Choosing moments to bound the energy of a nine-site piece of the triangular lattice in the Hubbard model

The sites, with one orbital each, lie on a triangular grid:

   1
 2   3       4
   5   6   7   8
     9

The 13 nearest-neighbour bonds are 1–2–3, 5–6–7–8, 1–3, 2–5, 3–5, 3–6, 4–7, 4–8, 5–9 and 6–9. The Hamiltonian is H = −t Σ hᵢⱼ + Σ εᵢnᵢ + U Σ nᵢ↑nᵢ↓, where hᵢⱼ = Σσ (c†ᵢσ cⱼσ + h.c.) hops along a bond. Here t = 1 and U = 6, so energies are in units of t. The site energy εᵢ is −3 on sites 4 and 8, and 0 elsewhere.

E₀ is the lowest energy of this finite lattice model with nine electrons. Which of 10 families of constraints raise a lower bound on it most?

Bounds are rounded outwards (lower ones down, upper ones up). Unless stated otherwise, gaps and percentages come from the printed numbers.

The one-electron levels are −4.479, −3.212, −2, −1.339, −0.064, 0.589, 0.819, 1.747 and 1.939, so nine free electrons leave an open shell, with one in the orbital at −0.064, at a total of −22.12. With the interaction, the best determinant found gives E₀ ≤ −9.5218, and a Lanczos vector of spin 1/2 over 15,876 determinants gives E₀ ≤ −10.4277. Their difference, 0.9059, serves as the correlation energy.

A ground state chosen with total Sᶻ = ½ makes the matrix ⟨A†B⟩ positive semidefinite for A, B in any list of operators, and has ⟨A†(Σnᵢ − 9)⟩ = ⟨A†(Sᶻ − ½)⟩ = 0, so the least ⟨H⟩ under these conditions is a lower bound. The first list has 1, cᵢσ, nᵢ, nᵢ↑nᵢ↓, cᵢ↑cᵢ↓, the spins Sᵢ and their adjoints. Averaging over the symmetry (4↔8) leaves 398 unknown moments, and the bound is −17.8563. No state has the optimal moments found. They make site 6 empty, single and double with probabilities p₀ = 0.000, p₁ = 1.000 and p₂ = 0.000, for which Cauchy–Schwarz limits √(⟨h₃₆⟩² + ⟨h₅₆⟩² + ⟨h₆₇⟩² + ⟨h₆₉⟩²) to √(8p₁)(√p₀ + √p₂) = 0.00, yet they have √(0.957² + 0.543² + 1.204² + 0.777²) = 1.81.

At site 2 the equations of motion are
  [c₂↑, H] = −c₁↑ − c₃↑ − c₅↑ + 6n₂↓c₂↑,
  [n₂↓c₂↑, H] = 6n₂↓c₂↑ − (n₂↓c₁↑ − S⁻₂c₁↓ + c†₁↓c₂↑c₂↓) − (n₂↓c₃↑ − S⁻₂c₃↓ + c†₃↓c₂↑c₂↓) − (n₂↓c₅↑ − S⁻₂c₅↓ + c†₅↓c₂↑c₂↓).
They suggest some of these 10 candidates, each taken together with adjoints, spin-rotated images and i ↔ j:
- Hubbard operators: nᵢ↓cᵢ↑ on the 9 sites
- bond hops: c†ᵢσ cⱼσ′ on the 13 bonds
- spin-dressed electrons: Sᶻᵢcⱼ↑ + S⁻ᵢcⱼ↓ on the 13 bonds
- charge-dressed electrons: nᵢcⱼ↑ on the 13 bonds
- spin twists: Sᵢ×Sⱼ on the 13 bonds
- assisted hops: Σσ (nᵢ,−σ − ½)c†ᵢσ cⱼσ on the 13 bonds
- distant spin dressings: Sᶻᵢcₖ↑ + S⁻ᵢcₖ↓ on the 10 pairs i, k two bonds apart
- distant hops: c†ᵢσ cₖσ′ on the 10 pairs i, k two bonds apart
- two-site density matrices: ρ ⪰ 0 on the 13 bonds
- three-site density matrices: ρ ⪰ 0 on the 18 connected triples

Each round tries every candidate left. The table gives the share of the remaining gap that it closes, and the best is kept. A row ends when its family is kept, and too large means over 3500 moments. Nothing tried in round 4 reaches 2%, so we stop there. Figures for sets whose bounds aren't printed use unrounded values.

candidate | round 1 | round 2 | round 3 | round 4
Hubbard operators | 77% | 19% | 20%
bond hops | 78%
spin-dressed electrons | <0.1% | 19% | too large | too large
charge-dressed electrons | 55% | 2% | too large | too large
spin twists | 0% | 1% | too large | too large
assisted hops | 58% | 36%
distant spin dressings | 0% | 1% | too large | too large
distant hops | 8% | 26% | too large | too large
two-site density matrices | 44% | 12% | 6% | 1%
three-site density matrices | 75% | too large | too large | too large

round | added | moments | largest block | seconds for the kept set | E₀ ≥ | gap/correlation energy
1 | bond hops | 1566 | 69 | 3.3 | −12.0984 | 184%
2 | assisted hops | 3250 | 115 | 15 | −11.4921 | 117%
3 | Hubbard operators | 3307 | 115 | 15 | −11.2844 | 95%

The spin-dressed electrons work together with the bond hops: they raise the bound by under 0.001 in round 1, but by 0.312 in round 2. Once the bond hops are in, the gain from Hubbard operators falls from 5.687 to 0.321. Leaving one family out of the final set multiplies its gap by 1.62 (bond hops), 1.58 (assisted hops) and 1.24 (Hubbard operators).

Here are some uncertified moments of the optima found, beside the symmetry-averaged trial state's.

moment | round 1 | round 2 | round 3 | trial state
⟨n₁⟩ | 0.950 | 0.971 | 0.989 | 0.951
⟨n₂⟩ | 0.939 | 0.962 | 0.965 | 0.990
⟨n₃⟩ | 0.925 | 0.937 | 0.933 | 0.955
⟨n₄⟩ | 1.208 | 1.182 | 1.183 | 1.194
⟨n₅⟩ | 0.931 | 0.942 | 0.944 | 0.964
⟨n₁↑n₁↓⟩ | 0.039 | 0.050 | 0.049 | 0.042
⟨n₂↑n₂↓⟩ | 0.040 | 0.058 | 0.061 | 0.064
⟨n₃↑n₃↓⟩ | 0.042 | 0.060 | 0.063 | 0.065
⟨n₄↑n₄↓⟩ | 0.215 | 0.194 | 0.196 | 0.203
⟨n₅↑n₅↓⟩ | 0.044 | 0.061 | 0.066 | 0.064
⟨h₁₂⟩ | 0.732 | 0.715 | 0.688 | 0.870
⟨h₁₃⟩ | 0.787 | 0.768 | 0.727 | 0.679
⟨h₂₃⟩ | 0.615 | 0.565 | 0.566 | 0.182
⟨h₂₅⟩ | 0.773 | 0.761 | 0.756 | 0.617
⟨h₃₅⟩ | 0.537 | 0.587 | 0.560 | 0.473

The mean occupations per one-electron orbital, each rounded on its own, are:

level | round 1 | round 2 | round 3 | trial state
−4.479 | 1.784 | 1.718 | 1.734 | 1.705
−3.212 | 1.729 | 1.770 | 1.800 | 1.756
−2.000 | 0.879 | 0.933 | 0.935 | 1.000
−1.339 | 1.798 | 1.750 | 1.608 | 1.515
−0.064 | 1.389 | 1.307 | 1.230 | 1.167
0.589 | 0.729 | 0.755 | 0.871 | 0.564
0.819 | 0.501 | 0.519 | 0.529 | 0.679
1.747 | 0.102 | 0.139 | 0.140 | 0.341
1.939 | 0.089 | 0.110 | 0.153 | 0.274

With the multipliers checked in interval arithmetic, the families kept give −11.2844 ≤ E₀ ≤ −10.4277. For other values of U, here is the bracket with the first list and Hubbard operators, and the share of it that one more family closes. Families that would need 1800 moments or more in the original model are left out.

U | −8 | −2 | 1 | 2 | 4 | 8 | 16
E₀ ≤ | −48.953 | −28.004 | −19.435 | −16.905 | −12.800 | −9.290 | −7.695
E₀ ≥ | −50.301 | −28.305 | −19.503 | −17.135 | −13.917 | −11.061 | −8.868
bond hops | 17% | 28% | 21% | 24% | 22% | 25% | 25%
spin-dressed electrons | 18% | 34% | 63% | 66% | 66% | 69% | 78%
charge-dressed electrons | 34% | 45% | 50% | 44% | 20% | 18% | 13%
spin twists | 0% | 0% | 0% | 0% | 0% | 0% | 0%
assisted hops | 9% | 1% | 0.1% | 4% | 10% | 24% | 30%
distant spin dressings | 10% | 19% | 37% | 38% | 15% | 7% | 5%
distant hops | 0% | 0% | 0% | 0% | 0% | 0% | 0%
two-site density matrices | 21% | 18% | 10% | 10% | 14% | 16% | 14%